Moment hierarchy for the spin-1 Heisenberg model on the triangular kagome lattice with the short diagonals of its dodecagons, J = (1, −1, 1, 0.4)

Spins 1 sit on the infinite triangular kagome lattice with the short diagonals of its dodecagons. Its 2D cell has nine sites (A1 to A3, B1 to B6), and B1(0,−1) is B1 shifted by (0,−1) cells. Each cell's 30 bonds form four symmetry classes:
class 1, J₁ = 1: A1–B1(0,−1), A1–B3(1,−1), A1–B4, A1–B6, A2–B1, A2–B2, A2–B4, A2–B5, A3–B2, A3–B3, A3–B5(−1,0), A3–B6 (making a connected net)
class 2, J₂ = −1: B1–B3(1,0), B1–B5, B2–B4, B2–B6, B3–B5(−1,0), B4–B6 (making triangles)
class 3, J₃ = 1: A1–A2, A1–A2(0,−1), A1–A3, A1–A3(1,−1), A2–A3, A2–A3(1,0) (short diagonals, making a connected net)
class 4, J₄ = 0.4: B1–B2, B1–B6(0,1), B2–B3, B3–B4(−1,1), B4–B5, B5–B6(1,0) (short diagonals, making hexagons)
H = Σ J Sᵢ·Sⱼ counts each bond once, with ħ = 1. Bound the ground-state energy per site, e.

Bounds and proved ranges are rounded outwards (lower ends down, upper ends up). Gaps and percentages come from the printed numbers.

Let c₁, c₂, c₃, c₄ be the means of ⟨S·S⟩ over each class. Then e = (4/3)c₁ − (2/3)c₂ + (2/3)c₃ + (4/15)c₄. Adding angular momenta shows −c₂ ≥ −1 on a bond, 2c₁ + c₃ ≥ −3 on a triangle (A1, A2, B4), 2c₁ + c₄ ≥ −3 on a triangle (A2, B1, B2) and 3c₃ ≥ −3 on a triangle (A1, A2, A3). Multiplying by 2/3, 0.4, 4/15 and 4/45 and summing gives e ≥ −2.9334.

Any state bounds e from above. These repeat a unit along the given cell vectors, perhaps with commuting or disjoint gates on top, so that interval arithmetic can evaluate them on the infinite lattice.
optimized unit | repeated by | e ≤
27 unentangled spins | (1,0) (1,−3) | −1.5348
27 spins with 90 commuting gates exp(−iθSᶻSᶻ), one a bond, in local axes | (1,0) (1,−3) | −1.7132
one 10-site, one 9-site and one 8-site cluster | (1,0) (1,−3) | −1.7086
one 10-site, one 9-site and one 8-site cluster joined by six 3-site gates | (1,0) (1,−3) | −1.7521

The matrix ⟨P†Q⟩ over any list of operators is positive semidefinite in every state. A ground state averaged over symmetries keeps its energy, so entries can be equated under translations and 12 point operations, and many vanish or coincide by spin symmetries and time reversal. Optimizing over the remaining entries, or moments, is a semidefinite program, whose dual certificate is verified in interval arithmetic. Lists are centred on A1 and B1, with 1 included, and reach is the sum of an operator's sites' distances from the centre, in bonds. For example, with A1, B4, A2 as sites 0 to 2, the matrix's real part, summed over components, includes
P \ Q | S₀ | S₁ | S₂ | iS₀×S₁ | iS₀×S₂
S₀ | 2 | c₁ | c₃ | −c₁ | −c₃
S₁ | c₁ | 2 | c₁ | c₁ | 0
S₂ | c₃ | c₁ | 2 | 0 | c₃
iS₀×S₁ | −c₁ | c₁ | 0 | 4 − c₁ − ⟨(S₀·S₁)²⟩ | 2c₁ − Re⟨(S₀·S₁)(S₀·S₂)⟩
iS₀×S₂ | −c₃ | 0 | c₃ | 2c₁ − Re⟨(S₀·S₁)(S₀·S₂)⟩ | 4 − c₃ − ⟨(S₀·S₂)²⟩

rung | operators added (how many at each centre) | moments | e ≥ | relative gap to −1.7521 | uncertified c₁, c₂, c₃, c₄ | seconds
1 | Sᵢ to reach 1 (9+7) | 12 | −3.1769 | 81% | −0.93, 1.92, −0.53, −1.13 | <0.1
2 | Sᵢ to reach 2 (27+20) | 44 | −3.1721 | 81% | −0.92, 1.93, −0.53, −1.13 | <0.1
3 | Sᵢ·Sⱼ on bonds to reach 2 (18+12) | 101 | −3.1721 | 81% | −0.92, 1.93, −0.53, −1.13 | <0.1
4 | Sᵢ×Sⱼ on bonds to reach 2 (18+12) | 152 | −1.9903 | 14% | −0.71, 0.91, −0.40, −0.63 | <0.1
5 | rank-2 SᵢSⱼ on bonds to reach 2 (18+12) | 152 | −1.9903 | 14% | −0.71, 0.91, −0.40, −0.63 | <0.1
6 | products of spins two steps apart to reach 2 (108+66) | 777 | −1.9460 | 11% | −0.67, 0.90, −0.41, −0.66 | 0.3
7 | three-spin products to reach 2 (112+60) | 1160 | −1.9360 | 10% | −0.66, 0.91, −0.40, −0.67 | 0.8
8 | Sᵢ to reach 3 (61+42); Sᵢ·Sⱼ on bonds to reach 6 (166+111); Sᵢ×Sⱼ on bonds to reach 4 (66+49); rank-2 SᵢSⱼ on bonds to reach 4 (66+49) | 4372 | −1.9090 | 9.0% | −0.68, 0.91, −0.36, −0.60 | 14
Rank 2 is the symmetric traceless part of the tensor product, and pairs two steps apart get all three products. Three-spin products live on connected triples, as Sᵢ(Sⱼ·Sₖ) and Sᵢ·(Sⱼ×Sₖ). The levels of a bond require −c₂ ≥ −1, but rungs 1, 2 and 3 have −1.92, −1.93 and −1.93. Rung 4 has −0.91.

Starting from rung 7's −1.9360, each group of operators is either dropped or extended by one shell, and the extensions' gains were used to choose rung 8:
operators | e ≥ if dropped | next reach (how many) | moments | e ≥ if extended
Sᵢ | −1.9803 | 3 (61+42) | 2167 | −1.9223
Sᵢ·Sⱼ on bonds | −1.9524 | 3 (46+34) | 1407 | −1.9311
Sᵢ×Sⱼ on bonds | −2.0060 | 3 (46+34) | 1651 | −1.9188
rank-2 SᵢSⱼ on bonds | −1.9360 | 3 (46+34) | 1890 | −1.9360
products of spins two steps apart | −1.9713 | 3 (240+150) | 2252 | −1.9247
three-spin products | −1.9460 | not run | – | –
Dropping Sᵢ×Sⱼ on bonds costs most, 0.07 or 38% of that rung's gap. Of the extensions that were run, that of Sᵢ×Sⱼ on bonds gains most, 0.0172 or 9.4% of that rung's gap.

Rung 8 raises the −2.9334 worked out above to −1.9090, with a separate certificate that isn't printed. So −1.9090 ≤ e ≤ −1.7521, which is 0.2173 to 0.3742 below the unentangled state's −1.5348. Minimizing and maximizing a mean under rung 7 and e ≤ −1.7521 bounds it too.
symmetry-averaged mean | rung 8, uncertified | best trial state | proved range
c₁ | −0.676 | −0.741 | −1.071 to −0.220
c₂ | 0.913 | 0.925 | ≥ 0.460
c₃ | −0.359 | −0.126 | not run
c₄ | −0.600 | −0.237 | −1.266 to 0.509
S·S on A1–B2 (2 steps) | −0.213 | not run | −0.869 to 0.478
S·S on A1–B5 (2 steps) | 0.622 | not run | −0.190 to 0.896
S·S on A1–B1(−1,0) (3 steps) | 0.513 | not run | −0.458 to 0.931
S·S on A1–B3(0,−1) (3 steps) | −0.165 | not run | not run
S·S on A1–B4(1,0) (4 steps) | −0.216 | not run | not run

At other values of J₂, rung 7 and a state with commuting gates, its repeating unit and angles chosen afresh for each row, give these bounds, beside the rung's uncertified means:
J₂ | e ≥ | e ≤ | relative gap | c₁ | c₂ | c₃ | c₄ | S·S on A1–B2
−1.75 | −2.4037 | −2.1851 | 10% | −0.63 | 0.95 | −0.39 | −0.68 | −0.29
−1.5 | −2.2454 | −2.0265 | 11% | −0.64 | 0.94 | −0.40 | −0.68 | −0.26
−1.25 | −2.0892 | −1.8691 | 12% | −0.65 | 0.93 | −0.40 | −0.67 | −0.22
−0.75 | −1.7876 | −1.5510 | 15% | −0.68 | 0.87 | −0.41 | −0.66 | −0.10
−0.5 | −1.6479 | −1.4057 | 17% | −0.69 | 0.80 | −0.43 | −0.65 | 0.01
0 | −1.4730 | −1.3237 | 11% | −0.70 | −0.15 | −0.54 | −0.68 | 0.74